Casimir bounds for Mn₈ as a 2×4 grid

All 8 sites are Mn²⁺ (s = 5/2). H = Σ J Sᵢ·Sⱼ over 10 bonds (model values, cm⁻¹):
J = 6 on 1–2, 1–5, 2–3, 3–4, 4–8, 5–6, 6–7, 7–8
J = 4 on 2–6, 3–7
Bound E₀, the lowest of its 1,679,616 energies, by splitting H into solvable pieces.

Bounds are rounded outwards (lower ones down, upper ones up). Gaps, the slack and its shares come from the printed numbers.

If H is a sum of pieces, E₀ is at least the sum of their lowest eigenvalues. S(A) sums the spins on the sites A, so S(A)² = Σ s(s+1) + 2Σ Sᵢ·Sⱼ. Two such spins of sizes a and b, coupled to c (written a ⊗ b → c), have S(A)·S(B) = [c(c+1) − a(a+1) − b(b+1)]/2. Images are under the 4 symmetries generated by (1 4)(2 3)(5 8)(6 7) and (1 5)(2 6)(3 7)(4 8).

Minimizing each bond, E₀ ≥ −8×6×(5/2)×(5/2 + 1) − 2×4×(5/2)×(5/2 + 1) = −490. That would need S₂·S(1,3,6) = −3×8.75 = −26.25, below its minimum −21.25.

A star is a site with some of its neighbours. A linear program shares the couplings among stars:
  2 S₂·S(1,3,6) ≥ −2×(5/2)×(15/2 + 1) = −42.5; likewise S₃·S(2,4,7), S₆·S(2,5,7) and S₇·S(3,6,8)
  3 S₁·S(2,5) ≥ −3×(5/2)×(5 + 1) = −45; likewise S₄·S(3,8), S₅·S(1,6) and S₈·S(4,7)
  S₂·S(1,3) ≥ −(5/2)×(5 + 1) = −15; likewise S₃·S(2,4), S₆·S(5,7) and S₇·S(6,8)
Pairs in several pieces get their full J: 3 + 2 + 1 = 6 on 1–2; 2×3 = 6 on 1–5; 2×2 + 2×1 = 6 on 2–3; 2×2 = 4 on 2–6 (and pairs equivalent by symmetry). So E₀ ≥ −4×42.5 − 4×45 − 4×15 = −410. Bicliques such as S(1,6)·S(2,5) gain nothing.

Any state's mean energy bounds E₀ from above. A collinear state with 2, 4, 5, 7 down satisfies every bond and gives −8×37.5 − 2×25 = −350. In a coupled state Sᵢ acts as gᵢS(A) (projection theorem), with g = 1 at first. Joining A to B adds the energy K times the product S(A)·S(B), where K = Σ J gᵢgⱼ over the bonds between them:
  Align S(2,5) to 5: g = 1/2.
  Align S(3,8) to 5: g = 1/2.
  S₁ with S(2,5), 5/2 ⊗ 5 → 5/2: product (8.75 − 8.75 − 30)/2 = −15, K = 2×6×(1/2) = 6, energy −90; g scales by (8.75 − 15)/8.75 = −5/7 and 12/7.
  S(3,8) with S₄, 5 ⊗ 5/2 → 5/2: product (8.75 − 30 − 8.75)/2 = −15, K = 2×6×(1/2) = 6, energy −90; g scales by (30 − 15)/8.75 = 12/7 and −5/7.
  S(1,2,5) with S₇, 5/2 ⊗ 5/2 → 5: product (30 − 8.75 − 8.75)/2 = 6.25, K = 0, energy 0; g scales by 1/2 and 1/2.
  S(3,4,8) with S₆, 5/2 ⊗ 5/2 → 5: product (30 − 8.75 − 8.75)/2 = 6.25, K = 0, energy 0; g scales by 1/2 and 1/2.
  S(1,2,5,7) with S(3,4,6,8), 5 ⊗ 5 → 0: product (0 − 30 − 30)/2 = −30, K = 6×(3/7)×(3/7) + 2×4×(3/7)×(1/2) + 2×6×(3/7)×(1/2) + 6×(1/2)×(1/2) = 675/98, energy −10125/49.
So E₀ ≤ −2×90 − 10125/49 = −18945/49, with S = 0.

method | certified E₀ | relative gap to −398.29
10 bonds | ≥ −490.00 | 23%
+ 20 stars | ≥ −410.00 | 2.9%
+ 3 bicliques | ≥ −410.00 | 2.9%
+ mixtures of S(A)², S(B)², S(A)·S(B) (<0.1 s) | ≥ −410.00 | 2.9%
SDP, ⟨O†O⟩ ≥ 0 for O linear in the spins (10 moments, <0.1 s) | ≥ −490.01 | 23%
SDP, O quadratic (128 moments, <0.1 s) | ≥ −398.79 | 0.13%
collinear | ≤ −350.00 | 12%
coupled | ≤ −386.63 | 2.9%
matrix-product state (80 multiplets kept, S = 0, 0.8 s) | ≤ −398.29 | 0

Uncertified ⟨Sᵢ·Sⱼ⟩, averaged over images, in the matrix-product state (coupled state in brackets): −7.18 (−6.96) on 1–2, −7.49 (−7.50) on 1–5, −6.90 (−6.51) on 2–3, −6.67 (−6.43) on 2–6. The last split's slack, −398.29 + 410 = 11.71, divides among its pieces by how far their means in that state (from unrounded correlations) exceed their minima:
piece | mean | minimum | share with images
2 S₂·S(1,3,6) | −41.49 | −42.5 | 35%
3 S₁·S(2,5) | −44.00 | −45 | 34%
S₂·S(1,3) | −14.08 | −15 | 31%